Three bosons on a ring with a sideways force

Three bosons (ħ = m = 1) move in the continuum on a ring of circumference 16, with −8 ≤ x ≤ 8, in the potential v(x) = −cos(πx/8). They have the Rydberg-dressed repulsion w(r) = 0.5/[1 + (r/2)⁶] along the chord r = (16/π)|sin(πΔx/16)|. E is the lowest level without flux. What does a flux Φ of half a quantum do?

Bounds, including those on w and one-particle levels, are rounded outwards (lower ones down, upper ones up). Gaps come from the printed numbers.

The lowest one-particle levels are:
Φ | orbital | free wavenumber | energy to first order in v | certified at least
0 | 1 | 0 | 0 + 0 | −0.809
0 | 2, 3 | ±(1/8)π | 0.077 + 0 ± 0 | −0.437, −0.087
0 | 4, 5 | ±(1/4)π | 0.308 + 0 ± 0 | 0.239, 0.533
½ | 1, 2 | ±(1/16)π | 0.019 + 0 ± 0.500 | −0.809, −0.437
Dropping w gives E ≥ −3 × 0.809 = −2.427, and w ≥ w(16/π) ≥ 0.001 for each of three pairs raises that to −2.424.

A preliminary trial state gives E ≤ −1.44. Bazley's inequality w ≥ P[P(w + c)⁻¹P]⁻¹P − c holds for any projection P and shift c > 0. If P keeps the orbital products with energy under the cutoff −1.44 + 3c, all others stay at or above −1.44, and a finite matrix gives the bound. Projected singly, the pairs in the orbitals (1,1,1), even or odd under exchange, would trade means for harmonic means:
pair | number | ⟨w⟩ | 1/⟨1/(w + 0.1)⟩ − 0.1
(1,1) even | 3 | 0.390 | 0.290
First order is about −2.427 + 3 × 0.390 ≈ −1.257. The cutoff −1.14 keeps seven states and gives −1.505. The best trial state's main configurations in the first eight orbitals have these uncertified weights.
orbitals | energy | in that matrix's lowest state | in the best trial state
(1,1,1) | −3 × 0.809 = −2.427 | 0.6671 | 0.7065
(1,1,3) | −2 × 0.809 − 0.087 = −1.705 | 0.2285 | 0.1997
(1,2,2) | −0.809 − 2 × 0.437 = −1.683 | 0.1044 | 0.0902
(1,3,3) | −0.809 − 2 × 0.087 = −0.983 | left out | 0.0008
(1,2,4) | −0.809 − 0.437 + 0.239 = −1.007 | left out | 0.0008
(2,2,5) | −2 × 0.437 + 0.533 = −0.341 | left out | 0.0003
(1,1,5) | −2 × 0.809 + 0.533 = −1.085 | left out | 0.0003
all others | – | under 0.0005 | 0.0014

Rayleigh–Ritz gives upper bounds, and gaps are relative to w's effect, 0.984.
c | cutoff | states | lower | upper | gap | time
0.1 | −1.14 | 7 | −1.505 | −1.438 | 6.8% | 30 ms
0.3 | −0.54 | 17 | −1.452 | −1.440 | 1.2% | 40 ms
0.7 | 0.66 | 54 | −1.4465 | −1.4423 | 0.43% | 40 ms
1.5 | 3.06 | 232 | −1.44376 | −1.44300 | 0.077% | 70 ms
3 | 7.56 | 796 | −1.443232 | −1.443196 | 0.0037% | 0.37 s
At the fixed cutoff 3.06, c = 0.075 gives −1.44847, c = 0.75 gives −1.44435, c = 1.5 gives −1.44376 and c = 1.65 gives only the omitted states' 3.06 − 3 × 1.65 = −1.89. Altogether −1.443232 ≤ E ≤ −1.443196.

The same method encloses the other state.
state | bound without w | main orbitals and weight | lower | upper | minus E
lowest level at Φ = ½ | −2.427 | (1,1,1), 71% | −1.443228 | −1.443192 | [−0.000032, 0.000040]
These enclosures do not resolve the ground state's shift, though the diamagnetic inequality says that it cannot be negative.

Other repulsions give:
w | ground state at Φ = 0 | at Φ = ½ | shift
0.05/[1 + (r/2)⁶] | [−2.31024, −2.31023] | [−2.31024, −2.31023] | [−0.00001, 0.00001]
0.125/[1 + (r/2)⁶] | [−2.14269, −2.14268] | [−2.14271, −2.14267] | [−0.00003, 0.00002]
0.25/[1 + (r/2)⁶] | [−1.88191, −1.88183] | [−1.88192, −1.88183] | [−0.00009, 0.00008]
0.75/[1 + (r/2)⁶] | [−1.10776, −1.10751] | [−1.10773, −1.10749] | [−0.00022, 0.00027]